Is there a gap in a weighted Fredkin chain?

Each site of an infinite chain has the states |u⟩, |d⟩, and H = Σhᵢ, where hᵢ acts on 3 consecutive sites as P₁ + P₂ + P₃, with orthogonal projectors on
P₁: 2|udu⟩ − 3|uud⟩
P₂: 2|dud⟩ − 3|udd⟩
P₃: |uuu⟩
Bound Δ, the infimum of the positive spectrum over all finite defects and domain walls between zero-energy states.

All bounds are rounded outwards (lower ones down, upper ones up). The percentage width comes from the printed bounds, as does the percentage after “at least”, which is rounded down.

The moves conserve the count N(d). Up to period 3, the repeating pattern on which no term acts is d.

Upper bounds. H maps a finite defect in such patterns only to other shapes and positions of it, and any positive level among these is at least Δ (z is the Bloch phase per step, tried at ±1). A search of hundreds of defects for low levels gave this example:
- …ddd u ddd… only hops, in steps of 1. On it 13H = 13 − 6z − 6z⁻¹. At z = 1 this is 1/13.

On 4 sites, h₁+h₂ splits the strings on which it acts into connected classes:
uuuu: 2
uuud uudu uduu: [[22,−6,0], [−6,13,−6], [0,−6,4]]/13, characteristic polynomial (x − 1)(169x² − 338x + 16), eigenvalues (13 − 3√17)/13, 1, (13 + 3√17)/13
uudd udud: [[18,−12], [−12,8]]/13, eigenvalues 0, 2
uddu duud dudu: [[9,0,−6], [0,9,−6], [−6,−6,8]]/13, eigenvalues 0, 9/13, 17/13
uddd dudd ddud: [[9,−6,0], [−6,13,−6], [0,−6,4]]/13, eigenvalues 0, 7/13, 19/13
duuu: 1

On 5 sites, h₁+h₂+h₃ has these classes:
uuuuu: 3
uuuud uuudu uuduu uduuu: [[35,−6,0,0], [−6,26,−6,0], [0,−6,13,−6], [0,0,−6,17]]/13, characteristic polynomial (x − 2)(169x³ − 845x² + 1163x − 415), eigenvalues 0.557, 1.49, 2, 2.95
uuudd uudud uuddu uduud ududu: [[31,−12,0,0,0], [−12,17,0,−6,0], [0,0,18,0,−12], [0,−6,0,13,−6], [0,0,−12,−6,12]]/13, eigenvalues 0.0173, 0.560, 1.30, 2.18, …
uuddd ududd uddud duudd dudud: [[18,−12,0,0,0], [−12,17,−6,0,0], [0,−6,13,0,−6], [0,0,0,18,−12], [0,0,−6,−12,12]]/13, eigenvalues 0, 0.347, 1.13, 2.15, 2.38
udduu duuud duudu duduu: [[9,0,0,−6], [0,22,−6,0], [0,−6,13,−6], [−6,0,−6,8]]/13, characteristic polynomial 2197x⁴ − 8788x³ + 10985x² − 4394x + 144, eigenvalues 0.0359, 0.734, 1.27, 1.96
udddu duddu dduud ddudu: [[9,−6,0,0], [−6,13,0,−6], [0,0,9,−6], [0,−6,−6,8]]/13, characteristic polynomial x(x − 1)(13x² − 26x + 9), eigenvalues 0, (13 − 2√13)/13, 1, (13 + 2√13)/13
udddd duddd ddudd dddud: [[9,−6,0,0], [−6,13,−6,0], [0,−6,13,−6], [0,0,−6,4]]/13, characteristic polynomial x(x − 1)(169x² − 338x + 97), eigenvalues 0, (13 − 6√2)/13, 1, (13 + 6√2)/13
duuuu: 2
dduuu: 1

Lower bounds. Let εₘ be the least nonzero level of m consecutive terms with open ends. Terms more than 2 apart commute, so their products are ≥ 0, and ‖h‖ ≤ 1. Squaring the block and adding its translates, as Knabe did, then gives Δ ≥ (mεₘ − 2²)/(m − 2), which no length below makes positive. More flexibly, a semidefinite program makes Σᵢⱼhᵢhⱼ/(m − |i − j|) − γΣhᵢ/m + Y⊗1 − 1⊗Y ≥ 0 on the block, where Y acts on the excited states of m − 1 terms, within each class of strings that they connect. Over all translates Y cancels and only distant products are missing, so H² ≥ γH and Δ ≥ γ.
m | largest matrix | εₘ ≥ | in the class of | unknowns in Y | γ | seconds
3 | 5 | 0.0173 | uuudd | 15 | fails (≈ −0.62) | 0.02
4 | 9 | 0.0118 | uudddu | 60 | fails (≈ −0.13) | 0.03
5 | 14 | 0.0102 | uuddddu | 210 | 0.0354 | 0.1
6 | 28 | 0.00964 | uudddddu | 735 | 0.0714 | 0.3
7 | 48 | 0.00938 | uuddddddu | 2541 | 0.0769230 | 3
8 | 90 | 0.00926 | uudddddddu | – | not run | 0.06
9 | 165 | 0.00920 | uuddddddddu | – | not run | 0.1

What mattered at m = 6. Each version of that inequality is limited by a worst block state (uncertified), whose products at distance 0, 1, … add up to about the best γ, in units of its energy. With Y = 0 it has ≈0, <1, 1, 63, 16, 20% of its energy on successive terms, whereas Y forces equal shares.
version | % of its energy in the leading parts of h | products by distance | γ
Y = 0 | P₁: 43, P₃: 40, P₂: 17 | 1.000, −0.380, −1.017, 0.011, 0.001, 0.0001 | none
no products beyond distance 2 | P₁: 37, P₂: 35, P₃: 28 | 1.000, −0.344, −0.870 | none
full | P₃: 43, P₂: 33, P₁: 24 | 1.0000, −0.3287, −0.7528, 0.1017, 0.0432, 0.0081 | 0.0714

So 0.0769230 ≤ Δ ≤ 1/13, a width of under 0.001% of the upper bound. The level ε₉ ≤ 0.00921, with ≈0, ≈0, <1, <1, 1, 2, 63, 15, 19% of its energy on successive terms, lies at least 88% below Δ: the ends put it inside the bulk gap.